A particle in a polyiamond of 33 triangles

·· ·· ·· ·· ·· ·· ▲A ·· ·· ··
·· ·· ·· ·· ▼B ▲C ▼D ▲E ▼F ··
·· ▼G ▲H ▼I ▲J ▼K ▲L ▼M ▲N ▼O
▼P ▲Q ▼R ▲S ▼T ▲U ▼V ▲W ▼X ▲Y
·· ▼Z ▲a ▼b ▲c ▼d ·· ▼e ▲f ▼g

These equilateral triangles of side 1 are joined along their common edges. Bound the lowest eigenvalue λ₁ of the continuum −∇² with hard walls. Then enclose the next levels.

Bounds are rounded outwards (lower ones down, upper ones up), and the tabulated levels μ are rounded down. Gaps and ratios come from the printed bounds.

The area is 33√3/4, so Faber–Krahn gives λ₁ ≥ 1.271. Along the three lattice directions, chord lengths ℓ are at most (5, 5, 4) in K; (5, 4, 4) in L, M and V; (5, 5, 3) in J, S and T. Each chord costs at least π²/ℓ², |∇ψ|² is 2/3 of the three squared derivatives' sum, and no triangle, listed or not, has a smaller Σ1/ℓ² than the first, so λ₁ ≥ (2π²/3)(1/25 + 1/25 + 1/16) ≥ 0.9376.

Crouzeix–Raviart functions are linear on each triangle and match only at edge midpoints. Their lowest level μ obeys μu = 16u − 4s, where s sums u over the other edges of an edge's two triangles. By Collatz–Wielandt, the largest s/u for any positive u on the 39 inner edges bounds μ from below:

edge | u | s | s/u ≤
AD | 30 | 54 + 52 = 106 | 3.534
BC | 36 | 54 + 76 = 130 | 3.612
CD | 54 | 30 + 36 + 76 + 52 = 194 | 3.593
CK | 76 | 36 + 54 + 87 + 98 = 275 | 3.619
DE | 52 | 30 + 54 + 34 + 69 = 187 | 3.597
EF | 34 | 52 + 69 = 121 | 3.559
EM | 69 | 52 + 34 + 93 + 70 = 249 | 3.609
GH | 20 | 32 + 40 = 72 | 3.600
HI | 32 | 20 + 40 + 56 = 116 | 3.625
HR | 40 | 20 + 32 + 36 + 57 = 145 | 3.625
IJ | 56 | 32 + 87 + 84 = 203 | 3.625
JK | 87 | 76 + 56 + 84 + 98 = 314 | 3.610
JT | 84 | 56 + 87 + 77 + 84 = 304 | 3.620
KL | 98 | 76 + 87 + 93 + 99 = 355 | 3.623
LM | 93 | 69 + 98 + 99 + 70 = 336 | 3.613
LV | 99 | 98 + 93 + 88 + 80 = 359 | 3.627
MN | 70 | 69 + 93 + 35 + 55 = 252 | 3.600
NO | 35 | 70 + 55 = 125 | 3.572
NX | 55 | 70 + 35 + 59 + 35 = 199 | 3.619
PQ | 15 | 36 + 18 = 54 | 3.600
QR | 36 | 40 + 15 + 18 + 57 = 130 | 3.612
QZ | 18 | 15 + 36 + 13 = 64 | 3.556
RS | 57 | 40 + 36 + 77 + 52 = 205 | 3.597
ST | 77 | 84 + 57 + 52 + 84 = 277 | 3.598
Sb | 52 | 57 + 77 + 26 + 28 = 188 | 3.616
TU | 84 | 84 + 77 + 88 + 54 = 303 | 3.608
UV | 88 | 99 + 84 + 54 + 80 = 317 | 3.603
Ud | 54 | 84 + 88 + 23 = 195 | 3.612
VW | 80 | 99 + 88 + 59 + 43 = 289 | 3.613
WX | 59 | 55 + 80 + 43 + 35 = 213 | 3.611
We | 43 | 80 + 59 + 15 = 154 | 3.582
XY | 35 | 55 + 59 + 12 = 126 | 3.600
Yg | 12 | 35 + 8 = 43 | 3.584
Za | 13 | 18 + 26 = 44 | 3.385
ab | 26 | 52 + 13 + 28 = 93 | 3.577
bc | 28 | 52 + 26 + 23 = 101 | 3.608
cd | 23 | 54 + 28 = 82 | 3.566
ef | 15 | 43 + 8 = 51 | 3.400
fg | 8 | 12 + 15 = 27 | 3.375

So μ ≥ 16 − 4×359/99 = 148/99, from LV. Liu's bound 1/λ₁ ≤ 1/μ + (0.1893h)² allows for what such functions miss on triangles of side h. With h = 1 it gives λ₁ ≥ 1.418. From above, take a continuous piecewise linear ψ with these values on the lattice with h = 1/2, where dots lie on the wall:

                             ·
                           ·   ·
                 ·   ·   ·   3   ·   ·   ·
                   ·   3   7   7   3   ·
     ·   ·   ·   ·   ·  11  13   9   ·   ·   ·
       ·   3   7  11  15  18  16  10   3   ·
 ·   ·   ·   9  15  19  20  18  14   8   ·
   ·   2   8  14  18  19  15  12  10   5   ·
     ·   5  10  14  15  11   ·   6   5   2   ·
       ·   4   7   8   6   ·   ·   2   2   ·
         ·   ·   ·   ·   ·       ·   ·   ·

With Σψ² = 5588 and Σψψ′ = 14532 over neighbouring pairs, λ₁ ≤ 32(16764 − 14532)/(16764 + 14532) ≤ 2.283. On finer meshes, the same two methods give:

h | edges | μ | lower | upper | gap/upper | time
1/2 | 177 | 1.830 | 1.800 | 2.273 | 21% | 20 ms
1/4 | 750 | 1.940 | 1.931 | 2.112 | 8.6% | 40 ms
1/8 | 3084 | 1.9858 | 1.983 | 2.056 | 3.6% | 90 ms
1/16 | 12504 | 2.0049 | 2.004 | 2.034 | 1.5% | 1.6 s (also bounding λ₂ to λ₉)

The finest mesh also proves λ₂ ≥ ρ = 3.28. For a normalized trial state u of energy Λ < ρ and a field σ with div σ = −Λu, let η² = ∫|σ − ∇u|². Lehmann–Goerisch gives 1/λ₁ ≤ 1/Λ + ρη²/(Λ²(ρ − Λ)).

degree | triangles | η² | lower | upper Λ | gap/upper | time
2 | 132 | 0.057 | 1.91 | 2.06 | 7.3% | 30 ms
4 | 132 | 0.015 | 1.990 | 2.029 | 1.9% | 30 ms
2 | 280, graded | 0.0074 | 2.006 | 2.026 | 0.99% | 30 ms
4 | 428, graded | 6.9×10⁻⁵ | 2.01892 | 2.01910 | 0.0089% | 0.1 s

With λ₆ ≥ 8.48 and five trial states of degree 4, the matrix form of the same bound gives:

level | Liu, h = 1/16 | lower | upper | upper over λ₁'s
2 | 3.286 | 3.29973 | 3.29993 | 1.63
3 | 5.134 | 5.15653 | 5.15697 | 2.55
4 | 6.087 | 6.11892 | 6.11982 | 3.03
5 | 7.330 | 7.3563 | 7.3576 | 3.64